The spin of four strongly repelling electrons on a seven-site cluster with 12 bonds

The seven sites have one orbital each, and the 12 bonds are 1–2–…–7, 1–7, 2–5, 3–6, 4–6, 4–7 and 5–7. The Hamiltonian is H = −t Σ hᵢⱼ + U Σ nᵢ↑nᵢ↓, where hᵢⱼ = Σσ (c†ᵢσ cⱼσ + h.c.) hops along a bond. Here t = −1, so energies are in units of |t|.

This finite Hubbard model holds four electrons, and E(S) is its lowest energy with total spin S. Which spin does the ground state have at large U, and from which U on can that be proved?

Each U that suffices for the proof is rounded up, as are bounds marked ≤. Ratios come from the printed numbers.

The one-electron levels are −2.30875, −1.75764, −1, −0.20818, 0.65386, 1 and 3.62071. The fully polarized state fills the lowest four, for an energy of −5.2746 at any U. Let T be the hopping, P project on states with no doubly occupied site, and Q = 1 − P. At U = ∞ only PTP is left.

S | multiplets in P | in Q | lowest of T | lowest of PTP
0 | 70 | 126 | −8.1328 | −5.2059
1 | 105 | 105 | −7.3751 | −5.6241
2 | 35 | 0 | −5.2746 | −5.2746

The triplet wins at U = ∞, and since that state feels no repulsion, its energy E* ≈ −5.6241 is an upper bound at every U. For another spin, let γ be the height of PTP above E*, and κ the depth of T below E*, so that Q(H − E*)Q ≥ U − κ. With B = QTP, the Schur complement shows that this spin lies above E* once U > κ + ‖B(PTP − E*)⁻¹B†‖, and more crudely once U > κ + ‖B‖²/γ. For S = 0 the crude value is about 2.5087 + 21.92/0.4182. Keeping all of QHQ gives the exact U at which the spin passes E*. Each value is rounded up and verified (0.03 s in all), and covers every larger U. S = 2 has no states in Q, and stays above E*.

S | κ | γ | ‖B‖² | U that suffices: crude | with the resolvent | with all of QHQ
0 | 2.5087 | 0.4182 | 21.92 | 55.0 | 23.6 | 18.5

So the ground state is a triplet for every U ≥ 18.5. The crude test asks for 3.0 times that, and the resolvent for 1.28 times. The triplet's own energy is lower at finite U, and an upper bound found at one U holds for all smaller U. Using it in place of E* extends the proof a step at a time.

from U | E(1) ≤ | first other spin to reach it | proved down to U
18.5 | −5.9159 | 0 | 10.2
10.2 | −6.1067 | 0 | 7.55
7.55 | −6.2303 | 0 | 6.37
6.37 | −6.3068 | 0 | 5.77
5.77 | −6.3529 | 0 | 5.44
5.44 | −6.3808 | 0 | 5.25

Together these prove S = 1 for all U ≥ 5.25, and one more step would gain under 3%. Uncertified values of E(S) − E*, for the spins that depend on U, are:

U | S = 0 | S = 1
0.5 | −2.213 | −1.589
1 | −1.954 | −1.448
2 | −1.534 | −1.218
5 | −0.796 | −0.797
10 | −0.299 | −0.490
20 | 0.029 | −0.272
50 | 0.256 | −0.116

Other electron numbers N < 7 go the same way.

N | E* | other S | κ | γ | ‖B‖² | U with the resolvent | with all of QHQ
2 | −4.0664 (S = 1) | 0 | 0.5511 | 0.3912 | 14.88 | 9.53 | 4.91
3 | −5.0884 (S = 1/2) | 3/2 | −0.0220 | 0.0220 | 0.00 | 0 | 0
5 | −5.0810 (S = 1/2) | 3/2 | 2.5023 | 0.0678 | 16.86 | 94.1 | 89.9
5 | the same | 5/2 | −0.4603 | 0.4603 | 0.00 | 0 | 0
6 | −3.6207 (S = 3) | 0 | 6.5121 | 0.3670 | 25.38 | 33.8 | 26.2
6 | the same | 1 | 5.7203 | 0.1665 | 22.30 | 55.6 | 49.3
6 | the same | 2 | 3.3088 | 0.0584 | 14.87 | 76 | 72